Delsarte–Yudin and Cohn–Woo three-point bounds for 36 particles on the sphere S⁴ with the logarithmic repulsion −ln r

N = 36 classical particles lie on the unit sphere in ℝ⁵, and r is the chord between two. The energy E sums −ln r over all 630 pairs, and E₀ is its minimum.

Bounds are rounded outwards (lower ones down, upper ones up). The percentages that pairs and triples leave or close come from the printed bounds, and shares of the slack are rounded so that they add up.

With t = x·y = 1 − r²/2, a pair has f(t) = −½ ln(2 − 2t). The zonal polynomials of S⁴ are P₁ = t, P₂ = (5t² − 1)/4, P₃ = (7t³ − 3t)/4, P₄ = (21t⁴ − 14t² + 1)/8, P₅ = (33t⁵ − 30t³ + 5t)/8, P₆ = (429t⁶ − 495t⁴ + 135t² − 5)/64, … By the addition theorem, each structure factor S_k = 1 + (1/18) Σ_pairs P_k(t) is a sum of squares. For h = Σ c_k P_k,
E = 648 c₀ − 18 h(1) + Σ_pairs (f − h) + 18 Σ_(k≥1) c_k S_k,
so E₀ ≥ 648 c₀ − 18 h(1) if h ≤ f and c₁, c₂, … ≥ 0.

Where should h touch f? The uniform moments are ⟨t^j⟩ = 0, 1/5, 0, 3/35, 0, 1/21, … If S₁ to S_m vanished, a particle's 35 partners would have Σ t^j = 36⟨t^j⟩ − 1 = −1, 31/5, −1, 73/35, −1, 5/7, … up to j = m. Rule m, the Gauss or Radau quadrature for these sums, puts w partners at each root t of a polynomial. As f's derivatives are nonnegative, its Hermite interpolant there is an h ≤ f. Each has c_k ≥ 0, and proves E₀ ≥ 18 Σ w f. The last column is the rule's own 1 + Σ w P_(m+1)(t), which no real configuration can make negative. All entries are calculated from the unrounded t and w.
m | polynomial | t (w) | f(t) | lower bound | S_(m+1)
1 | 35t + 1 | −1/35 (35) | −0.3607 | −227.3 | −7.7
2 | (t + 1)(85t − 13) | −1 (5.51), 0.153 (29.49) | −0.6931, −0.2636 | −208.7 | −7.7
3 | 75t² + 10t − 13 | −0.488 (15.92), 0.355 (19.08) | −0.5454, −0.1273 | −200.02 | −2.3
4 | (t + 1)(91t² − 6t − 13) | −1 (1.37), −0.346 (17.79), 0.412 (15.84) | −0.6931, −0.4953, −0.08075 | −198.707 | −1.1
5 | 56t³ + 35t² − 14t − 5 | −0.798 (3.71), −0.259 (16.73), 0.432 (14.56) | −0.6399, −0.4617, −0.06373 | −198.460 | 2.3
At m = 6, the rule has a root outside (−1, 1). Rule 5 has S₇ = 3.1, S₈ = −0.53, S₉ = −0.037, S₁₀ = 1.6, S₁₁ = 1.1. Imposing S_k ≥ 0 up to k = 20 gives −198.445.

For an explicit h of degree 5, round the nodes to −0.8, −0.8, −0.3, −0.3, 0.4, 0.4 (doubled where h is tangent). Calculated unrounded and shown to 6 decimals, f's divided differences are
order 0: −0.640467, −0.640467, −0.477756, −0.477756, −0.091161, −0.091161
order 1: 0.277778, 0.325422, 0.384615, 0.552278, 0.833333
order 2: 0.095289, 0.118386, 0.239519, 0.401507
order 3: 0.046193, 0.100944, 0.231412
order 4: 0.045625, 0.108723
order 5: 0.052581
h = −0.640467 + 0.277778(t + 0.8) + 0.095289(t + 0.8)² + 0.046193(t + 0.8)²(t + 0.3) + 0.045625(t + 0.8)²(t + 0.3)² + 0.052581(t + 0.8)²(t + 0.3)²(t − 0.4)
= −0.346974 + 0.497991t + 0.252382t² + 0.18916t³ + 0.140272t⁴ + 0.052581t⁵
= −0.284474 + 0.591579 P₁ + 0.276717 P₂ + 0.135407 P₃ + 0.053437 P₄ + 0.012747 P₅.
Here f − h = (t + 0.8)²(t + 0.3)²(t − 0.4)² f⁽⁶⁾(ξ)/720 ≥ 0, h(1) = 0.78541 and E₀ ≥ −198.48.

Could real particles follow rule 5? Call its shells A, B, C. The polynomials ℓ_a = Σ ℓ_ak P_k that are 1 on shell a and 0 on the others are 0.1329 − 0.261 P₁ + 1.2063 P₂, 0.3887 − 0.9826 P₁ − 2.1475 P₂, 0.4784 + 1.2436 P₁ + 0.9412 P₂. Sums of their products would be uniform averages, so a pair in shell c, at t, would carry 36 Σ ℓ_ak ℓ_bk P_k(t)/n_k − ℓ_a(1)δ_bc − ℓ_b(1)δ_ac triangles with the other sides a and b, where n_k = 1, 5, 14 counts harmonics. The table uses the unrounded t and ℓ, and takes each triangle on one of its sides.
ab on c | Gram determinant | count
AA on A | −1.927 | 0.132
AB on A | −0.671 | −0.511
AC on A | 0.09 | 3.085
BB on A | 0.122 | 6.367
BC on A | 0.288 | 10.877
CC on A | −0.308 | 0.598
BB on B | 0.764 | 7.15
BC on B | 0.737 | 7.173
CC on B | 0.463 | 4.979
CC on C | 0.601 | 7.687
The count is negative for AB on A. The count is positive, although a negative determinant forbids the triangle, for AA on A and CC on A.

For three distinct particles x, y, z let u = x·y, v = x·z, p = y·z − uv and q = (1 − u²)(1 − v²). The zonal polynomials of the azimuths about x become Q₀ = 1, Q₁ = p, Q₂ = (4p² − q)/3, Q₃ = 2p³ − pq, Q₄ = (16p⁴ − 12p²q + q²)/5, Q₅ = (16p⁵ − 16p³q + 3pq²)/3, … Averaged over triples, M_k[i, j] = 34⟨u^i v^j Q_k⟩ + ⟨u^(i+j) (1 − u²)^k⟩ is positive semidefinite, by the same addition theorem, and the Gram determinant requires q ≥ p². A semidefinite program adds this up to total degree D, and interval arithmetic verifies its bound.
D | moments | nearest shells t (w) with w > 0.06, uncertified | lower bound | seconds
10 | 66 | …, −0.89 (1.6), −0.51 (6.7), −0.18 (12.5), 0.44 (14.1), 0.61 (0.1) | −198.418 | 0.9
12 | 101 | …, −0.54 (5.6), −0.23 (11.7), −0.01 (2.2), 0.42 (11.1), 0.49 (2.8) | −198.387 | 0.6
14 | 146 | …, −0.59 (2.8), −0.4 (7.2), −0.13 (9.3), 0.36 (3.7), 0.46 (10.4) | −198.375 | 2.1
16 | 203 | …, −0.47 (7.3), −0.22 (7.4), −0.05 (4.4), 0.42 (10.4), 0.5 (3.4) | −198.3563 | 28

The best of 1000 numerical descents has, numerically, 11 kinds of site, with t from −1 to 0.555. Its verified energy gives −198.3563 ≤ E₀ ≤ −198.2719. Random positions average −174.18, so the correlation energy (the amount that the upper bound saves) is 24.09. Pairs alone leave 0.72% of the correlation energy. Triples close 15.6% of that at D = 10, 33.5% at D = 12, 40.4% at D = 14 and 51.2% at D = 16, leaving 0.35%.

At D = 12 the gain over pairs (uncertified) falls to 94% without M₀, 9% without M₁, 40% without M₂ and 67% without M₃. It stays above 95% without any one of q ≥ p², M₄ and M₅. These tests don't cover the other constraints. At D = 16, S₁ to S₉ are 0, 0.00041, 0, 0.0016, 0.092, 2.7, 1.6, 0.73, 0.19 in the relaxed optimum (where 0 means under 10⁻⁴) and 0, 8.1×10⁻⁵, 0, 0.016, 0, 3.5, 0, 1.8, 0 in the trial. On the trial, the certificate's slack comes from penalized triangles (39%), M₄ (25%), M₃ (15%), M₂ (13%) and smaller terms (8%). No pair's slack can exceed the gap, so interval bounds on it show that a ground state has every r ≥ 0.28.